Weighted clusters for the spin-1 bilinear-biquadratic model on the J₁–J₂ kagome lattice, J = (1, 1), b = 0.8

Spins 1 sit on the infinite J₁–J₂ kagome lattice. Its 2D cell has three sites (A1 to A3), and A2(1,−1) is A2 shifted by (1,−1) cells. Each cell's twelve bonds form two symmetry classes:
class 1, J₁ = 1: A1–A2, A1–A2(1,−1), A1–A3, A1–A3(0,−1), A2–A3, A2–A3(−1,0) (first neighbours, making a connected net)
class 2, J₂ = 1: A1–A2(1,0), A1–A2(0,−1), A1–A3(−1,0), A1–A3(1,−1), A2–A3(0,−1), A2–A3(−1,1) (second neighbours, making separate nets)
H = Σ J [Sᵢ·Sⱼ + b (Sᵢ·Sⱼ)²] counts each bond once, with b = 0.8 and ħ = 1. Bound the ground-state energy per site, e.

Bounds are rounded outwards (lower ones down, upper ones up). Gaps and percentages come from the printed numbers.

Let c₁, c₂ be the means of ⟨S·S⟩ over each class and q₁, q₂ those of ⟨(S·S)²⟩ over each class. Then e = 2c₁ + 2c₂ + 1.6 q₁ + 1.6 q₂. One bond has S·S = −2, −1, 1 at total spin 0, 1, 2, with levels 1.2, −0.2, 1.8. Term by term, e ≥ −4 × 0.2 = −0.8000.

Any state bounds e from above. These repeat a unit along the given cell vectors, perhaps with commuting or disjoint gates on top, so that interval arithmetic can evaluate them on the infinite lattice.
optimized unit | repeated by | e ≤
three unentangled spins | (1,0) (0,1) | 2.8364
one 9-site cluster | (1,1) (1,−2) | 2.5317
one 9-site cluster joined by three 3-site gates | (1,1) (1,−2) | 2.4342

For Anderson's cluster bound, spread one cell's total couplings, 6 for c₁, 6 for c₂, 4.8 for q₁ and 4.8 for q₂, over the matching terms in a cluster, to make an operator W. Averaged over its symmetry copies, ⟨W⟩ = 3e in the ground state, so e ≥ λ/3 for its lowest eigenvalue λ. The weights can be tuned, and other terms added with weights that cancel over equivalent places, since neither changes that average. These are six of 46 clusters tried with tuned weights, each the best trade-off of bound and simplicity in its size range, except III, picked as a weaker contrast:
I, a triangle with one of its 13 neighbours: A1, A3, A2(1,0), A3(1,−1)
II, a class-1 bond with three of its eleven neighbours: A1, A2, A3, A3(−1,0), A3(0,−1)
III, a class-2 triangle with three of its 15 neighbours: A1, A2(1,0), A3(1,−1), A3, A1(1,0), A2(1,−1)
IV, a triangle with four of its 13 neighbours: A1, A3, A2(1,0), A1(1,0), A2(1,−1), A2(0,1), A1(−1,1)
V, A1 with seven of its eight neighbours: A1, A2, A3(0,−1), A2(1,−1), A3, A2(0,−1), A3(−1,0), A2(1,0)
VI, A1 with its eight neighbours: A1, A2, A3, A3(0,−1), A2(1,−1), A2(1,0), A2(0,−1), A3(−1,0), A3(1,−1)

The table has certified lower bounds on e, with the number of free weights in brackets. The gap is from a row's best bound to the best trial state's energy, relative to 1.8325, that state's depth below the infinite-temperature energy 64/15.
cluster | sites | bonds by class | equal weights | tuned weights | added pair terms | added four-site terms | gap | seconds
I | 4 | 2+3 | 0.6565 | 1.0268 (2) | none free | none free | 77% | <0.1
II | 5 | 5+2 | 1.0980 | 1.0988 (4) | none free | none free | 73% | 0.2
III | 6 | 6+6 | 1.0886 | none free | none free | none free | 73% | 0.2
IV | 7 | 4+7 | 1.1493 | 1.4907 (10) | none free | 1.4934 (14) | 51% | 1
V | 8 | 9+6 | 1.5960 | 1.8481 (26) | 1.8648 (42) | 1.8906 (154) | 30% | 37
VI | 9 | 10+8 | 1.7542 | 1.9791 (8) | 1.9798 (10) | not run | 25% | 3
On VI, tuned weights close 33% of the gap from 1.7542 and added pair terms 0.10%. The 5 sites of II beat the 6 of III by 0.0102.

Number the sites of VI from 1 to 9. Each row's terms share its weight evenly.
for | terms | equal weight | mean in a ground state of that W | tuned weight
c₁ | 1–2, 1–3, 1–4, 1–5 | 2.4 | −0.182 | 5.64
c₁ | 2–3, 4–5 | 1.2 | −0.725 | 0.16
c₁ | 2–8, 3–6, 4–7, 5–9 | 2.4 | −0.662 | 0.2
c₂ | 1–6, 1–7, 1–8, 1–9 | 3 | −0.434 | 5.74
c₂ | 2–4, 3–5 | 1.5 | −0.876 | 0.16
c₂ | 6–9, 7–8 | 1.5 | −0.895 | 0.1
q₁ | 1–2, 1–3, 1–4, 1–5 | 1.92 | 1.058 | 4.65
q₁ | 2–3, 4–5 | 0.96 | 1.614 | 0.07
q₁ | 2–8, 3–6, 4–7, 5–9 | 1.92 | 1.456 | 0.08
q₂ | 1–6, 1–7, 1–8, 1–9 | 2.4 | 1.090 | 4.86
q₂ | 2–4, 3–5 | 1.2 | 1.393 | 0.04
q₂ | 6–9, 7–8 | 1.2 | 1.210 | −0.1
Equal weights let c₁ be −0.725 on 2–3 but −0.182 on the equivalent 1–2. Tuning gives these two terms the weights 0.080 and 1.4, and both means become −0.536 in a mixture of the tuned W's lowest states. For total Sᶻ = 1, 2, 3, 4, 5, W's lowest levels are 5.9369, 5.9369, 5.9369, 5.9390, 6.0111, and no other sector goes below the least of them. With these rounded weights, interval Cholesky factorization proves W ≥ 5.9369, so e ≥ 1.9789. The table's 1.9791 comes from a separate certificate, with the weights tuned to seven decimals.

The best lower bound is the table's entry for VI with added pair terms, whose certificate isn't printed. So 1.9798 ≤ e ≤ 2.4342, which is 0.4022 to 0.8566 below the unentangled state's 2.8364. Diagonalizing 12 sites with periods (2,0) (0,2) gives an uncertified 2.0205.
uncertified mean | optimum of cluster VI | best trial state | difference × coefficient in e
c₁ | −0.5358 | −0.4927 | 0.0862
c₂ | −0.5457 | −0.4637 | 0.1640
q₁ | 1.2900 | 1.3508 | 0.0973
q₂ | 1.2993 | 1.3660 | 0.1067
The last column adds up to 0.4542, which differs from cluster VI's gap of 0.4544 owing to rounding.

Retuning cluster V, without added terms, at other values of b gives these bounds, beside its uncertified means:
b | e ≥ | c₁ | c₂ | q₁ | q₂
0.2 | −1.4135 | −0.59 | −0.71 | 1.47 | 1.49
0.4 | −0.2651 | −0.56 | −0.69 | 1.40 | 1.40
0.6 | 0.8190 | −0.51 | −0.66 | 1.33 | 1.30
1 | 2.8336 | −0.38 | −0.55 | 1.21 | 1.15
1.2 | 3.7126 | −0.26 | −0.45 | 1.09 | 1.05
1.6 | 5.3920 | −0.23 | −0.39 | 1.05 | 1.02
Used as a trial state at another b, the original ground state has energy e + (2q₁ + 2q₂)(b − 0.8), which can't be below that row's bound. Since e ≤ 2.4342, b = 0.2 gives 2q₁ + 2q₂ ≤ (−1.4135 − 2.4342)/(−0.6) ≤ 6.413.